Lowest level of an undecomino with repulsive and attractive walls

· · A B ·
· · C D ·
E F G H I
J · · K ·

In the union of these 11 unit squares, a particle has the energy ∫|∇ψ|² + ∮αψ², so that ∂ψ/∂n + αψ = 0 on the boundary. Here α = −2 along the bottom of FG, the left of K and the right of BD; and α = 3 on every other wall. Bound the lowest eigenvalue λ, in the continuum, and decide its sign. How does λ respond to a change of one wall?

Bounds are rounded outwards (lower ones down, upper ones up). Gaps come from the printed numbers.

A constant ψ gives λ ≤ (3×15 − 2×5)/11 = 35/11. Along a straight run of squares, the energy per unit probability is at least the lowest level of an interval with the same length and end coefficients.

direction | runs | length | α at the ends | level ≥
along x | AB, CD | 2 | −2, 3 | −3.999
along x | EFGHI | 5 | 3, 3 | 0.308
along x | J | 1 | 3, 3 | 3.906
along x | K | 1 | −2, 3 | −3.939
along y | ACG | 3 | −2, 3 | −4.000
along y | BDHK | 4 | 3, 3 | 0.455
along y | EJ | 2 | 3, 3 | 1.421
along y | F | 1 | −2, 3 | −3.939
along y | I | 1 | 3, 3 | 3.906

No square's two runs are cheaper than A's, so slicing gives λ ≥ −7.999.

From above, try a piecewise bilinear ψ with these corner values:

 ·  ·  0  1  5  ·
 ·  ·  0  2 14  ·
 0  2  2  4  4  0
 0  3 20 10  1  0
 0 −1  ·  4  0  ·

Summed over A to K, ∫|∇ψ|² = (16 + 598 + 48 + 456 + 40 + 1264 + 1104 + 216 + 60 + 46 + 352)/6 = 700 and ∫ψ² = (28 + 1372 + 168 + 1488 + 76 + 2200 + 3432 + 900 + 84 + 28 + 676)/36 = 871/3. The integral of ψ² is 628 where α = −2 and 94/3 where α = 3. So λ ≤ −1386/871 ≤ −1.591.

Hersch's method gives each shared edge its own number p, and adds p∫ψ² over that edge to the energy on one side and −p∫ψ² on the other, which changes nothing in total. Each square then separates into intervals with these Robin coefficients at their ends (α at walls), and λ is at least the lowest square's level. The table gives each interval's two coefficients and its ground state, with rounded constants and coordinates measured within the square, and adds up the exact levels, each rounded down.

square | x ends: ground state | y ends: ground state | level ≥
A | (3, −2): sinh(1.98x + 0.80) | (−0.1, 3): sin(1.12(1−y) + 0.36) | −3.939 + 1.262 = −2.677
B | (2, −2): exp(2x) | (−0.2, 3): sin(1.05(1−y) + 0.34) | −4.000 + 1.094 = −2.906
C | (3, −1.1): sinh(0.936x + 0.32) | (−1.3, 0.1): cosh(1.43(1−y) + 0.070) | −0.876 − 2.059 = −2.935
D | (1.1, −2): cosh(2.02x + 0.61) | (1.2, 0.2): cos(1.04y − 0.85) | −4.084 + 1.090 = −2.994
E | (3, −2.5): sinh(2.50x + 1.2) | (2.6, 3): sin(1.93(1−y) + 0.57) | −6.235 + 3.728 = −2.507
F | (2.5, −0.2): sin(0.994x + 0.38) | (−2, 3): sinh(1.98(1−y) + 0.80) | 0.987 − 3.939 = −2.952
G | (0.2, 1.2): cos(1.04x − 0.19) | (−2, 1.3): cosh(2.02(1−y) + 0.77) | 1.090 − 4.062 = −2.972
H | (−1.2, 2.6): sinh(1.10(1−x) + 0.45) | (0.2, −1.2): cosh(1.33y + 0.15) | −1.201 − 1.771 = −2.972
I | (−2.6, 3): sinh(2.60(1−x) + 1.3) | (3, 3): sin(1.98y + 0.58) | −6.750 + 3.906 = −2.844
J | (3, 3): sin(1.98x + 0.58) | (3, −2.6): sinh(2.60y + 1.3) | 3.906 − 6.750 = −2.844
K | (−2, 3): sinh(1.98(1−x) + 0.80) | (3, −0.2): sin(1.05y + 0.34) | −3.939 + 1.094 = −2.845

Hence λ ≥ −2.994, set by D. Subdividing tightens this. Each row below uses the optimal p on its grid for the lower bound, and Rayleigh–Ritz with piecewise biquadratic functions for the upper one. The best trial state's kinetic energy is 4.46. Graded parts grow as 1:3:5:… from both ends.

parts per side | numbers p | functions | lower | upper | gap/kinetic energy | time
1 | 12 | 65 | −2.955 | −2.538 | 9.3% | 10 ms
2 equal | 68 | 217 | −2.773 | −2.636 | 3.1% | 30 ms
4 graded | 312 | 785 | −2.702 | −2.663 | 0.87% | 50 ms
8 graded | 1328 | 2977 | −2.6779 | −2.6680 | 0.22% | 0.2 s
16 graded | 5472 | 11585 | −2.6713 | −2.6687 | 0.058% | 0.7 s

The attraction pulls λ below zero, which the bilinear trial state is the first to prove.

With a single wall changed, the same two methods give these enclosures of λ, for seven of the 14 walls.

wall | α | lower | upper
left of K | −2 → 0 | −2.602 | −2.596
right of BD | −2 → 0 | −2.591 | −2.586
bottom of FG | −2 → 0 | −2.543 | −2.538
left of AC | 3 → 0 | −2.696 | −2.690
top of AB | 3 → 0 | −3.524 | −3.522
right of K | 3 → 0 | −2.687 | −2.681
top of I | 3 → 0 | −2.693 | −2.688